Weighted Anderson clusters for a spin-(1, ½, ½) Heisenberg strip with three sites, two pentagons and one hexagon per cell

Each cell n ∈ ℤ has spins aₙ, bₙ and cₙ of lengths 1, ½ and ½ (ħ = 1), and

H = Σₙ [aₙ·bₙ + aₙ·bₙ₊₁ + bₙ·cₙ₊₁ + cₙ·aₙ₊₂ + cₙ·cₙ₊₁].

Bound the ground-state energy per cell, e, by sharing each coupling among its copies in a finite cluster, equally and then optimally.

Gaps come from the printed, rounded bounds.

If the translates of K add up to H, then e is at least K's lowest level. All bounds are verified and rounded outwards. On the consecutive sites c₁, a₂, b₂, c₂, a₃, b₃, c₃ (written c₁…c₃), equal shares give

K = (1/2) (a₂·b₂ + a₃·b₃ + c₁·c₂ + c₂·c₃) + a₂·b₃ + b₂·c₃ + c₁·a₃.

The sectors of K begin at −3.1911 for total spin ½ (19 multiplets), −3.065 for 3/2 (24), −1.726 for 5/2 (16), −0.089 for 7/2 (6) and 2 for 9/2 (1). So e ≥ −3.192.

The lowest multiplet has ⟨a₂·b₂⟩ = −0.76 and ⟨a₃·b₃⟩ = −0.36; ⟨c₁·c₂⟩ = −0.05 and ⟨c₂·c₃⟩ = −0.56. To first order, moving part of a positive coupling to a copy with a higher mean raises the level. Optimizing and rounding gives

K = 0.4 a₂·b₂ + 0.6 a₃·b₃ + a₂·b₃ + b₂·c₃ + c₁·a₃ + 0.6 c₁·c₂ + 0.4 c₂·c₃.

The sectors of K begin at −3.112 for total spin ½, −3.110 for 3/2, −1.828 for 5/2, −0.183 for 7/2 and 2 for 9/2. So e ≥ −3.112. This cluster's −3.11001 in the table below uses the shares before rounding.

Matrix-product states of bond dimension χ give e ≤ −1.743 (χ = 2), −2.026 (χ = 4), −2.206 (χ = 8), −2.232 (χ = 16), −2.281 (χ = 32) and −2.293 (χ = 48). For 8 of the 14 clusters tried, picked by their results, the table has the lower bound with equal shares, that level's total spin, and the bound with optimized shares. A gap is the distance to −2.293 as a fraction of |e| ≈ 2.293.

cluster | spins | states | equal shares | total spin | gap | optimized | gap | time
c₁…c₃ | 7 | 288 | −3.192 | ½ | 39% | −3.11001 | 36% | 0.04 s
c₁…a₄ | 8 | 864 | −3.088 | 3/2 | 35% | −3.085 | 35% | 0.07 s
a₁…c₃ | 9 | 1728 | −2.986 | 1 | 30% | −2.847 | 24% | 0.1 s
b₁…a₄ | 9 | 1728 | −2.964 | 1 | 29% | −2.865 | 25% | 0.1 s
c₁…b₄ | 9 | 1728 | −3.008 | 1 | 31% | −2.971 | 30% | 0.1 s
b₁…b₄ | 10 | 3456 | −2.849 | 3/2 | 24% | −2.686 | 17% | 0.3 s
c₁…a₅ | 11 | 10368 | −2.705 | ½ | 18% | −2.625 | 14% | 0.6 s
b₁…c₄ | 11 | 6912 | −2.834 | 1 | 24% | −2.610 | 14% | 0.7 s

So −2.610 ≤ e ≤ −2.293. The lower bound comes from the row b₁…c₄, by a separate certificate that is not printed. On a₁…c₃ optimizing gains 0.139. With the rest kept equal, reweighting aₙ·bₙ alone recovers 39% of the unrounded gain; aₙ·bₙ₊₁ alone, 0.1%; bₙ·cₙ₊₁ alone, 3%; cₙ·cₙ₊₁ alone, 63% (separate gains need not add up).

On b₁…c₄, the rounded shares below, listed from left to right, prove e ≥ −2.611. This cluster's −2.610 in the table above uses the shares before rounding. At the optimum, some state of the lowest level gives all copies of a term one mean. The means are uncertified.

term | copies' means at equal shares | new shares | common mean at the optimum | trial state
aₙ·bₙ | −0.96, −0.37, −0.49 | 0.06, 0.46, 0.48 | −0.586 | −0.501
aₙ·bₙ₊₁ | −0.91, −0.81 | 0.4, 0.6 | −0.714 | −0.676
bₙ·cₙ₊₁ | −0.32, −0.11, −0.04 | 0.49, 0.09, 0.42 | −0.350 | −0.201
cₙ·aₙ₊₂ | −0.97, −0.87 | 0.33, 0.67 | −0.800 | −0.898
cₙ·cₙ₊₁ | −0.01, −0.17, −0.68 | 0.7, 0.2, 0.1 | −0.161 | −0.018

Periodic rings have the uncertified energies per cell −2.1448 for 3 cells (above [−2.610, −2.293]) and −2.1511 for 4 (above).

With coupling J on cₙ·cₙ₊₁, the cluster c₁…c₃ has these rounded best shares. The upper bounds use χ ≤ 16.

J | equal-share bound | shares of aₙ·bₙ | cₙ·cₙ₊₁ | e ≥ | e ≤
0.25 | −3.025 | 0.5, 0.5 | 0.15, 0.1 | −3.014 | −2.252
0.5 | −3.064 | 0.45, 0.55 | 0.3, 0.2 | −3.033 | −2.237
1.5 | −3.362 | 0.38, 0.62 | 0.92, 0.58 | −3.239 | −2.311
2 | −3.557 | 0.35, 0.65 | 1.2, 0.8 | −3.408 | −2.490